A sum of squares for a periodic Anderson model on an infinite decorated chain of three sites per cell

The operator cᵢσ removes an electron of spin σ, with nᵢσ = c†ᵢσcᵢσ and nᵢ = nᵢ↑ + nᵢ↓. Summing over both spins, over sites 1, 2 and 3 and over the bonds 1–2, 1–3, 2–6, 3–6, h = −Σ t(c†ᵢσcⱼσ + h.c.) + Σ U nᵢ↑nᵢ↓ + Σ ε nᵢ. The number of particles is free. H is the sum of h over all shifts of the site numbers by multiples of 3. Enclose the ground-state energy per cell, e₀, for
  (a) t = 3 on 2–6 and 1 elsewhere; U = 8 on site 1 and 0 elsewhere; ε = −4 on site 1 and 0 elsewhere
  (b) t = 3 on 1–3 and 1 elsewhere; U = 4 on site 1 and 0 elsewhere; ε = −2 on site 1 and 0 elsewhere

Bounds are rounded outwards (lower ones down, upper ones up). Percentages come from the rounded numbers as printed.

(a) The aim is to write the energy as a constant plus squares A†A, whose means cannot be negative. H is unchanged by complex conjugation, ↑ ↔ ↓ and shifts. Average the ground state over the group that these generate, and write ≃ between operators that then have equal means. Then h ≃ −8n₁↑ − 4c†₁↑c₂↑ − 4c†₁↑c₃↑ − 12c†₂↑c₆↑ − 4c†₃↑c₆↑ + 8n₁↑n₁↓. Take
  A₁ = c₁↑ − 3c₂↑ − c₃↑ + 3c₆↑
    A₁†A₁ = n₁↑ + 9n₂↑ + n₃↑ + 9n₆↑ − (3c†₁↑c₂↑ + c†₁↑c₃↑ − 3c†₁↑c₆↑ − 3c†₂↑c₃↑ + 9c†₂↑c₆↑ + 3c†₃↑c₆↑ + h.c.) ≃ n₁↑ + 9n₂↑ + 10n₃↑ − 6c†₁↑c₂↑ − 2c†₁↑c₃↑ + 6c†₁↑c₆↑ + 6c†₂↑c₃↑ − 18c†₂↑c₆↑ − 6c†₃↑c₆↑
  A₂ = 3c†₁↑ + c†₃↑ − 3n₁↓c†₁↑
    A₂†A₂ = 10 − 9n₁↑ − 9n₁↓ − n₃↑ + 9n₁↑n₁↓ − (3c†₁↑c₃↑ − 3n₁↓c†₁↑c₃↑ + h.c.) ≃ 10 − 18n₁↑ − n₃↑ − 6c†₁↑c₃↑ + 9n₁↑n₁↓ + 6n₁↑c†₁↓c₃↓
  A₃ = c†₁↑ + 3c†₂↑ + c†₃↑ + 3c†₆↑
    A₃†A₃ = 20 − n₁↑ − 9n₂↑ − n₃↑ − 9n₆↑ − (3c†₁↑c₂↑ + c†₁↑c₃↑ + 3c†₁↑c₆↑ + 3c†₂↑c₃↑ + 9c†₂↑c₆↑ + 3c†₃↑c₆↑ + h.c.) ≃ 20 − n₁↑ − 9n₂↑ − 10n₃↑ − 6c†₁↑c₂↑ − 2c†₁↑c₃↑ − 6c†₁↑c₆↑ − 6c†₂↑c₃↑ − 18c†₂↑c₆↑ − 6c†₃↑c₆↑
  A₄ = c†₁↑c₃↑ − 3n₁↑n₁↓
    A₄†A₄ = n₃↑ + 9n₁↑n₁↓ − n₁↑n₃↑ − (3n₁↓c†₁↑c₃↑ + h.c.) ≃ n₃↑ + 9n₁↑n₁↓ − n₁↑n₃↑ − 6n₁↑c†₁↓c₃↓
Let W = 3A₁†A₁ + 4A₂†A₂ + 3A₃†A₃ + 4A₄†A₄, and compare it with the energy term by term:
operator | coefficient in W | in 9h
c†₁↑c₂↑ | 3·(−6) + 3·(−6) = −36 | −36
c†₁↑c₃↑ | 3·(−2) + 4·(−6) + 3·(−2) = −36 | −36
c†₂↑c₆↑ | 3·(−18) + 3·(−18) = −108 | −108
c†₃↑c₆↑ | 3·(−6) + 3·(−6) = −36 | −36
n₁↑n₁↓ | 4·9 + 4·9 = 72 | 72
n₁↑ | 3 + 4·(−18) + 3·(−1) = −72 | −72
c†₁↑c₆↑ | 3·6 + 3·(−6) = 0 | 0
n₂↑ | 3·9 + 3·(−9) = 0 | 0
c†₂↑c₃↑ | 3·6 + 3·(−6) = 0 | 0
n₃↑ | 3·10 + 4·(−1) + 3·(−10) + 4 = 0 | 0
n₁↑c†₁↓c₃↓ | 4·6 + 4·(−6) = 0 | 0
n₁↑n₃↑ | 4·(−1) = −4 | 0
1 | 4·10 + 3·20 = 100 | 0
So 9h ≃ W − 100 + 4n₁↑n₃↑. As ⟨W⟩ ≥ 0 and products of n's have means in [0, 1] and the other terms in [−½, ½], e₀ ≥ −100/9 ≥ −11.1112.

For an upper bound, take the state (unnormalized; a ket lists its sites' occupations 0, ↑, ↓ or 2, and its own creation operators stand in the order of those sites, ↑ before ↓), repeated every three sites:
  7|2↑0⟩ + |20↑⟩ − |↑20⟩ − 7|↑↑↓⟩ − |↑02⟩ + 7|↓↑↑⟩ − |02↑⟩ + 7|0↑2⟩ on sites 2, 4 and 6, with ⟨c†₄↑c₆↑⟩ = ⟨c†₄↓c₆↓⟩ = 7/100, ⟨c†₂↑c₆↑⟩ = ⟨c†₂↓c₆↓⟩ = 99/200, ⟨n₄↑n₄↓⟩ = ⟨n₄↓⟩ = 1/100, ⟨n₄↑⟩ = 99/100
The blocks are created one after another. Between two of them, hopping has mean 0, and densities are independent. This gives −4·(7/100) − 12·(99/200) = −311/50 from the hopping, 8·(1/100) = 2/25 from the interaction and −4·(99/100) − 4·(1/100) = −4 from the site terms. So ⟨h⟩ = −10.14.

Hence −11.1112 ≤ e₀ ≤ −10.14, a gap of 16% of the energy that the trial state gains by hopping (6.22). A ring of 6 sites gives −10.603 (uncertified).

(b) Average as before. Then h ≃ −4n₁↑ − 4c†₁↑c₂↑ − 12c†₁↑c₃↑ − 4c†₂↑c₆↑ − 4c†₃↑c₆↑ + 4n₁↑n₁↓. Take
  A₁ = 9c₁↑ − 9c₂↑ − 9c₃↑ − 5c₄↑ + 8c₆↑ + 2n₄↓c₄↑
    A₁†A₁ = 81n₁↑ + 81n₂↑ + 81n₃↑ + 25n₄↑ + 64n₆↑ − 16n₄↑n₄↓ − (81c†₁↑c₂↑ + 81c†₁↑c₃↑ + 45c†₁↑c₄↑ − 72c†₁↑c₆↑ − 81c†₂↑c₃↑ − 45c†₂↑c₄↑ + 72c†₂↑c₆↑ − 45c†₃↑c₄↑ + 72c†₃↑c₆↑ + 40c†₄↑c₆↑ − 18n₄↓c†₁↑c₄↑ + 18n₄↓c†₂↑c₄↑ + 18n₄↓c†₃↑c₄↑ − 16n₄↓c†₄↑c₆↑ + h.c.) ≃ 106n₁↑ + 81n₂↑ + 145n₃↑ − 162c†₁↑c₂↑ − 242c†₁↑c₃↑ − 90c†₁↑c₄↑ + 144c†₁↑c₆↑ + 162c†₂↑c₃↑ + 90c†₂↑c₄↑ − 144c†₂↑c₆↑ + 90c†₃↑c₄↑ − 144c†₃↑c₆↑ − 16n₁↑n₁↓ + 32n₁↑c†₁↓c₃↓ + 36n₄↑c†₁↓c₄↓ − 36n₄↑c†₂↓c₄↓ − 36n₄↑c†₃↓c₄↓
  A₂ = 3c†₁↑ + 2c†₂↑ + 2c†₃↑ + 2c†₆↑
    A₂†A₂ = 21 − 9n₁↑ − 4n₂↑ − 4n₃↑ − 4n₆↑ − (6c†₁↑c₂↑ + 6c†₁↑c₃↑ + 6c†₁↑c₆↑ + 4c†₂↑c₃↑ + 4c†₂↑c₆↑ + 4c†₃↑c₆↑ + h.c.) ≃ 21 − 9n₁↑ − 4n₂↑ − 8n₃↑ − 12c†₁↑c₂↑ − 12c†₁↑c₃↑ − 12c†₁↑c₆↑ − 8c†₂↑c₃↑ − 8c†₂↑c₆↑ − 8c†₃↑c₆↑
  A₃ = c†₁↑ − c†₂↑ − c†₃↑ − 5c†₄↑ − 4c†₆↑ + 2n₄↓c†₄↑
    A₃†A₃ = 44 − n₁↑ − n₂↑ − n₃↑ − 25n₄↑ − 16n₄↓ − 16n₆↑ + 16n₄↑n₄↓ + (c†₁↑c₂↑ + c†₁↑c₃↑ + 5c†₁↑c₄↑ + 4c†₁↑c₆↑ − c†₂↑c₃↑ − 5c†₂↑c₄↑ − 4c†₂↑c₆↑ − 5c†₃↑c₄↑ − 4c†₃↑c₆↑ − 20c†₄↑c₆↑ − 2n₄↓c†₁↑c₄↑ + 2n₄↓c†₂↑c₄↑ + 2n₄↓c†₃↑c₄↑ + 8n₄↓c†₄↑c₆↑ + h.c.) ≃ 44 − 42n₁↑ − n₂↑ − 17n₃↑ + 2c†₁↑c₂↑ − 38c†₁↑c₃↑ + 10c†₁↑c₄↑ + 8c†₁↑c₆↑ − 2c†₂↑c₃↑ − 10c†₂↑c₄↑ − 8c†₂↑c₆↑ − 10c†₃↑c₄↑ − 8c†₃↑c₆↑ + 16n₁↑n₁↓ + 16n₁↑c†₁↓c₃↓ − 4n₄↑c†₁↓c₄↓ + 4n₄↑c†₂↓c₄↓ + 4n₄↑c†₃↓c₄↓
  A₄ = 5n₁↑ − 7c†₁↑c₃↑ + 4n₁↑n₁↓
    A₄†A₄ = 25n₁↑ + 49n₃↑ + 56n₁↑n₁↓ − 49n₁↑n₃↑ − (35c†₁↑c₃↑ + 28n₁↓c†₁↑c₃↑ + h.c.) ≃ 25n₁↑ + 49n₃↑ − 70c†₁↑c₃↑ + 56n₁↑n₁↓ − 49n₁↑n₃↑ − 56n₁↑c†₁↓c₃↓
Let W = A₁†A₁ + 18A₂†A₂ + 9A₃†A₃ + 3A₄†A₄:
operator | in W | in 90h
c†₁↑c₂↑ | −162 + 18·(−12) + 9·2 = −360 | −360
c†₁↑c₃↑ | −242 + 18·(−12) + 9·(−38) + 3·(−70) = −1010 | −1080
c†₂↑c₆↑ | −144 + 18·(−8) + 9·(−8) = −360 | −360
c†₃↑c₆↑ | −144 + 18·(−8) + 9·(−8) = −360 | −360
n₁↑n₁↓ | −16 + 9·16 + 3·56 = 296 | 360
n₁↑ | 106 + 18·(−9) + 9·(−42) + 3·25 = −359 | −360
c†₁↑c₄↑ | −90 + 9·10 = 0 | 0
c†₁↑c₆↑ | 144 + 18·(−12) + 9·8 = 0 | 0
n₄↑c†₁↓c₄↓ | 36 + 9·(−4) = 0 | 0
n₂↑ | 81 + 18·(−4) + 9·(−1) = 0 | 0
c†₂↑c₃↑ | 162 + 18·(−8) + 9·(−2) = 0 | 0
c†₂↑c₄↑ | 90 + 9·(−10) = 0 | 0
n₄↑c†₂↓c₄↓ | −36 + 9·4 = 0 | 0
n₃↑ | 145 + 18·(−8) + 9·(−17) + 3·49 = −5 | 0
c†₃↑c₄↑ | 90 + 9·(−10) = 0 | 0
n₄↑c†₃↓c₄↓ | −36 + 9·4 = 0 | 0
n₁↑c†₁↓c₃↓ | 32 + 9·16 + 3·(−56) = 8 | 0
n₁↑n₃↑ | 3·(−49) = −147 | 0
1 | 18·21 + 9·44 = 774 | 0
So 90h ≃ W − 774 − n₁↑ + 5n₃↑ − 70c†₁↑c₃↑ + 64n₁↑n₁↓ + 147n₁↑n₃↑ − 8n₁↑c†₁↓c₃↓. Thus e₀ ≥ (−774 − 1 − 35 − 4)/90 = −407/45 ≥ −9.0445.

For an upper bound, take the state, repeated every three sites:
  5|2↑0⟩ − 2|20↑⟩ − 2|↑20⟩ − 6|↑↑↓⟩ − |↑↓↑⟩ + 2|↑02⟩ + 6|↓↑↑⟩ − 2|02↑⟩ + 5|0↑2⟩ on sites 1, 2 and 3, with ⟨c†₁↑c₂↑⟩ = ⟨c†₁↓c₂↓⟩ = 24/139, ⟨c†₁↑c₃↑⟩ = ⟨c†₁↓c₃↓⟩ = 64/139, ⟨n₁↑n₁↓⟩ = 29/139, ⟨n₁↑⟩ = 74/139, ⟨n₁↓⟩ = 65/139
This gives −4·(24/139) − 12·(64/139) = −864/139 from the hopping, 4·(29/139) = 116/139 from the interaction and −2·(74/139) − 2·(65/139) = −2 from the site terms. So ⟨h⟩ = −1026/139 ≤ −7.3812.

Hence −9.0445 ≤ e₀ ≤ −7.3812, a gap of 27% of the energy that the trial state gains by hopping (6.216). A ring of 6 sites gives −8.267.